Torsional levels of 3-chloropropionitrile

Let φ be the Cl–C–C–C dihedral angle of 3-chloropropionitrile (SMILES N#CCCCl). In cm⁻¹, on 2π-periodic functions,

H = −(d/dφ)F(d/dφ) + V, F = 1.02 + 0.39 cos φ + 0.32 cos 2φ + 0.15 cos 3φ + 0.07 cos 4φ,
V = 943 + 347 cos φ + 167 cos 2φ + 763 cos 3φ.

V was fitted to MP2/def2-TZVP energies along a relaxed scan (rms error 8 cm⁻¹), and F to the inverse reduced moment of inertia; the rounded numbers define H. Let E₀ < E₁ < … be the levels whose states are even in φ. Bound the ground level E₀ and the spacings above it, and find what they prove about the shape of 3-chloropropionitrile. All claims are about this model, not about experiment.

Bounds, including derived ones, the tabulated min U and any figure marked "at least", are rounded outwards (lower ones down, upper ones up). Percentages come from the printed numbers.

Between 0° and 180°, V peaks at 0° (2220.0) and 120° (1449.0). The well at 65° has V = 245.266 and V″ = 6928.18, so its harmonic quantum is √(2·0.823537·6928.18) = 106.823 and its harmonic ground level 298.678. The well at 180° has V = 0.000 and V″ = 6546.00, so its harmonic quantum is √(2·0.870000·6546.00) = 106.724 and its harmonic ground level 53.362.

For any S(φ), Barta's inequality with exp S gives E₀ ≥ min U, where U = V − (FS′)′ − FS′². A cosine series S makes U a polynomial in cos φ, whose minimum is checked by Sturm's theorem.

S = −18 cos φ gives U ≈ 803.7 + 312.1 cos φ + 281.7 cos 2φ + 763.5 cos 3φ + 9.2 cos 4φ + 9.0 cos 5φ + 5.7 cos 6φ, with the minima 27.2 at 66° and 15.7 at 180°.

S = −27.76 cos φ + 8.15 cos 2φ gives a U with the minima 52.427 at 73° and 52.417 at 175°.

S = −18.47616 cos φ + 15.18 cos 2φ + 2.082 cos 3φ gives a U with the minima 52.6638 at 49°, 52.7148 at 121° and 52.5717 at 175°.

cosines in S | best min U found | distance to the upper bound 52.630159, relative to the zero-point energy 52.6 | time
1 | 15.6 | 70% | 80 ms
2 | 52.41 | 0.42% | 100 ms
3 | 52.571 | 0.11% | 200 ms
4 | 52.630152 | 1.3×10⁻⁵% | 300 ms

Excited levels need another argument. Keep cos mφ for m ≤ M. Within the omitted waves H ≥ 0.76m², and only the first 4 of them couple back, so a finite matrix bounds every level from below. That floor passes E₂ only from m ≈ √(298.9/0.76) = 19.8. The upper ends are Ritz values, and the results after this table use M = 48.

M | E₀ | E₂ | time
8 | [−173, 93] | [−37, 595] | 8 ms
16 | [−39, 55] | [83, 304] | 10 ms
24 | [52.598, 52.639] | [258, 299] | 20 ms
32 | [52.630149, 52.630166] | [298.91911, 298.91956] | 30 ms
40 | [52.630158, 52.630159] | [298.919472, 298.919474] | 40 ms
48 | [52.630158, 52.630159] | [298.919473, 298.919474] | 60 ms

In this table Barta's bound with 4 cosines is passed at M = 40. The lowest harmonic level, 53.362, is too high by at least 0.73.

With E₁ in [259.1158, 259.1159], the spacing E₁ − E₀ is 206.48 to 206.49. The same truncation works in the other sector, where the bounds are subtracted before rounding. Among sin mφ, the lowest level is 104.42 to 104.43 above E₀. E₀ is about 1396.4 below the lowest peak, at 120°.

Which levels belong to the well at 65°? A Ritz vector's residual, over the certified distance to the neighbouring levels, bounds the error in any probability (Davis–Kahan), here by 8×10⁻⁶. The weights from 0° to 120°, with its symmetric images, are:

level | energy | weight
E₀ | [52.630158, 52.630159] | ≤ 0.001
E₁ | [259.1158, 259.1159] | ≤ 0.001
E₂ | [298.919473, 298.919474] | ≥ 0.999

So E₂ is the first of these levels to lie mostly in that range, and it is below the well's rim, 1449.0. That conformer of 3-chloropropionitrile is 246.28 to 246.29 cm⁻¹ above the ground level. Against the well at 180°, the minima alone would say 245.27, and the harmonic levels 245.32.

Gaps and ratios use the printed bounds unless stated. Intermediate decimals and uncertified values are each rounded from full precision.